A spin-1 Coulomb problem with Rashba coupling, in an in-plane Zeeman field

In effective atomic units, H = ½p² + (S_xp_y − S_yp_x) − 0.25S_x − 1/r, with spin-1 matrices S. Enclose E, the lowest level with odd parity under x → −x combined with 2S_x² − 1, in the 2D continuum.

Bounds are rounded outwards (lower ones down, upper ones up). Gaps and percentages come from the printed numbers.

Without the attraction, H₀ has the lowest band ½p² − √((p_y − 0.25)² + p_x²). At its minimum the spin lies along the field, and the energy is E₀ = −1²/2 − 0.25 = −0.75. Below, a label (m, spin) stands for its normalized projection on the mirror sector, so that m = 0 with +1 has the spinor (|+1⟩ − |−1⟩)/√2.

Absorbing the coupling into a matrix gauge field costs at most (1 + 1)/2, so the diamagnetic inequality gives E ≥ −2 − 1 − 0.25 = −3.25. Giving 0.33p² to the attraction puts its lowest level in this sector, n = 1/2, at −2/0.66. Then the band of H₀ − 0.33p² starts at −1²/0.68 − 0.25 = −117/68. Together, E ≥ −4.751. From above, the trial function e^(−λr) with n, m, spin = 1/2, 0, +1 has ⟨H⟩ = 0.5λ² − 2λ, and λ = 2 gives E ≤ −2.

To prove E ≥ ε, show that H − ε has no negative eigenvalue. For a share t of the kinetic energy, write H − ε = [t(p² + λ²)/2 − 1/r] + W. The bracket is diagonal in the Sturmians, which are Coulomb functions with the common exponent λ and ⟨1/r⟩ = 1. Its entries are tλn − 1, with n = radial nodes + |m| + ½, so only the first few are negative. If W ≥ 0, then W ≥ WP(PWP)⁻¹PW for any projector P (Aronszajn), and with P on a few Sturmians that leaves a finite matrix. For one function φ, with w = ⟨s, Wφ⟩ on each Sturmian s, the determinant changes sign, so that one negative eigenvalue is lifted, if ⟨φ, Wφ⟩ + Σw²/(tλn − 1) < 0. Sturmians left out of a table have w = 0.

Take t = 0.57, λ = 2.2 and ε = −2.84. Then the band of H₀ − 0.285p² starts at −1²/0.86 − 0.25 = −243/172. That is at least ε + tλ²/2 = −1.4606, so W ≥ 0. For the single Sturmian φ with n, m, spin = 1/2, 0, +1, which S_x annihilates,
  Wφ = [0.473/r + 0.42 + (S_xp_y − S_yp_x)]φ.
The table has each operator's element between s and φ at λ = 1. By scaling, w is their sum with the weights 0.42/2.2 ≈ 0.19091 and 1, plus 0.473 for s = φ.
s (n, m, spin) | overlap | S_xp_y − S_yp_x | w | tλn − 1 | w²/(tλn − 1)
1/2, 0, +1 | 1/2 | 0 | 0.5685 | −0.373 | −0.8665
3/2, 0, +1 | −1/2 | 0 | −0.09546 | 0.881 | 0.01034
3/2, 1, 0 | 0 | 1/2 | 0.5000 | 0.881 | 0.2838
The last column and ⟨φ, Wφ⟩ = 0.5685 add up to −0.0039 < 0. That lifts the bracket's only negative entry, so E ≥ −2.84.

A mixture φ = Σ c·s does better, at t = 0.57, λ = 2 and ε = −2.59. Then the band of H₀ − 0.285p² starts at −1²/0.86 − 0.25 = −243/172. That covers ε + tλ²/2 = −1.45. With ⟨X⟩ for ⟨s, Xφ⟩ at λ = 2,
  w = ⟨s, Wφ⟩ = 0.86·n·c + 0.59⟨1⟩ + ⟨S_xp_y − S_yp_x⟩ − 0.25⟨S_x⟩.
s (n, m, spin) | c | ⟨1⟩ | ⟨S_xp_y − S_yp_x⟩ | ⟨S_x⟩ | w | tλn − 1 | w²/(tλn − 1)
1/2, 0, +1 | 20 | 4.7500 | −1.5000 | 0 | 9.9025 | −0.43 | −228.05
3/2, 0, +1 | 1 | −4.2500 | 0 | 0 | −1.2175 | 0.71 | 2.0878
3/2, 1, +1 | 0 | 0 | 0 | −1.5910 | 0.39775 | 0.71 | 0.223
3/2, 1, 0 | −3 | −2.2500 | 10.000 | 0 | 4.8025 | 0.71 | 32.485
3/2, 1, −1 | 0 | 0 | 0 | −1.5910 | 0.39775 | 0.71 | 0.223
5/2, 0, +1 | 0 | −0.50000 | 1.5000 | 0 | 1.2050 | 1.85 | 0.785
5/2, 1, +1 | 0 | 0 | 0 | 0.91856 | −0.22964 | 1.85 | 0.0285
5/2, 1, 0 | 0 | 1.2990 | 0.86603 | 0 | 1.6324 | 1.85 | 1.44
5/2, 1, −1 | 0 | 0 | 0 | 0.91856 | −0.22964 | 1.85 | 0.0285
5/2, 2, −1 | 0 | 0 | −3.6742 | 0 | −3.6742 | 1.85 | 7.2972
Here Σ cw = 182.4 and the last column sums to −183.5. Their total is negative, so E ≥ −2.59.

Now P takes all Sturmians with n ≤ N. The upper bound is Rayleigh–Ritz's in the same shells, with its own λ, and both are checked in interval arithmetic.
N | functions | λ | t | lower | upper | gap/binding | seconds, given λ
1/2 | 1 | 2.3 | 0.54 | −2.85 | −2.00 | 0.48 | 0.009
3/2 | 5 | 2.2 | 0.52 | −2.575 | −2.455 | 0.067 | 0.009
5/2 | 12 | 2.2 | 0.51 | −2.5410 | −2.5359 | 0.0029 | 0.009
9/2 | 35 | 2.2 | 0.51 | −2.5389772 | −2.538954 | 1.3e-5 | 0.01
13/2 | 70 | 2.2 | 0.51 | −2.538968638 | −2.538968540 | 5.5e-8 | 0.01
λ and t are only roughly tuned in each row, so a row can do worse than an earlier bound. The binding energy obeys 1.788968540 ≤ E₀ − E ≤ 1.788968638, and relative gaps use its lower end. The earlier lower bounds fall short of the best upper one by 40% (diamagnetic inequality), 124% (shared kinetic energy), 17% (one-function projection) and 2.9% (mixture).

Perturbation theory from −2 adds −0.5 (|m| = 1) at second order. Its total, −2.5000, is above the best upper bound by 2.2% of the binding energy.

Keeping only the lowest angular momenta, at N = 9/2 and the same λ, with t searched afresh:
max abs(m) | its weight in ψ at N = 13/2 (uncertified) | lower | upper
0 | 0.8201 | −2.80 | −2.00
1 | 0.1601 | −2.571 | −2.466
2 | 0.0197 | −2.539022 | −2.53881
3 | 4.3e-5 | −2.5389772 | −2.538953

The best Ritz function's moments (uncertified), with the first trial's in brackets, are ⟨1/r⟩ ≈ 3.94 (4.00), ⟨r⟩ ≈ 0.512 (0.500), ⟨S_xp_y − S_yp_x⟩ ≈ −1.13 (0) and ⟨S_x⟩ ≈ 0.0336 (0).

Varying a factor on the coupling:
factor | E₀ | binding at least | at most
0.3 | −0.295 | 1.7508 | 1.7509
0.7 | −0.495 | 1.7620 | 1.7621
1 | −0.75 | 1.7889 | 1.7890
1.4 | −1.23 | 1.8586 | 1.8587

The sector's lowest level of H + gS_x is concave in g, and its slope is the mean ⟨S_x⟩. So the chords between lower bounds at ±g and E ≤ −2.538968540 enclose that mean.
g | lower at g | lower at −g | mean ≥ | ≤
0.07 | −2.536954219 | −2.541663751 | 0.0287 | 0.0386
0.007 | −2.538736869 | −2.539207209 | 0.03309 | 0.03410
0.0008 | −2.538941806 | −2.538995558 | 0.03341 | 0.03378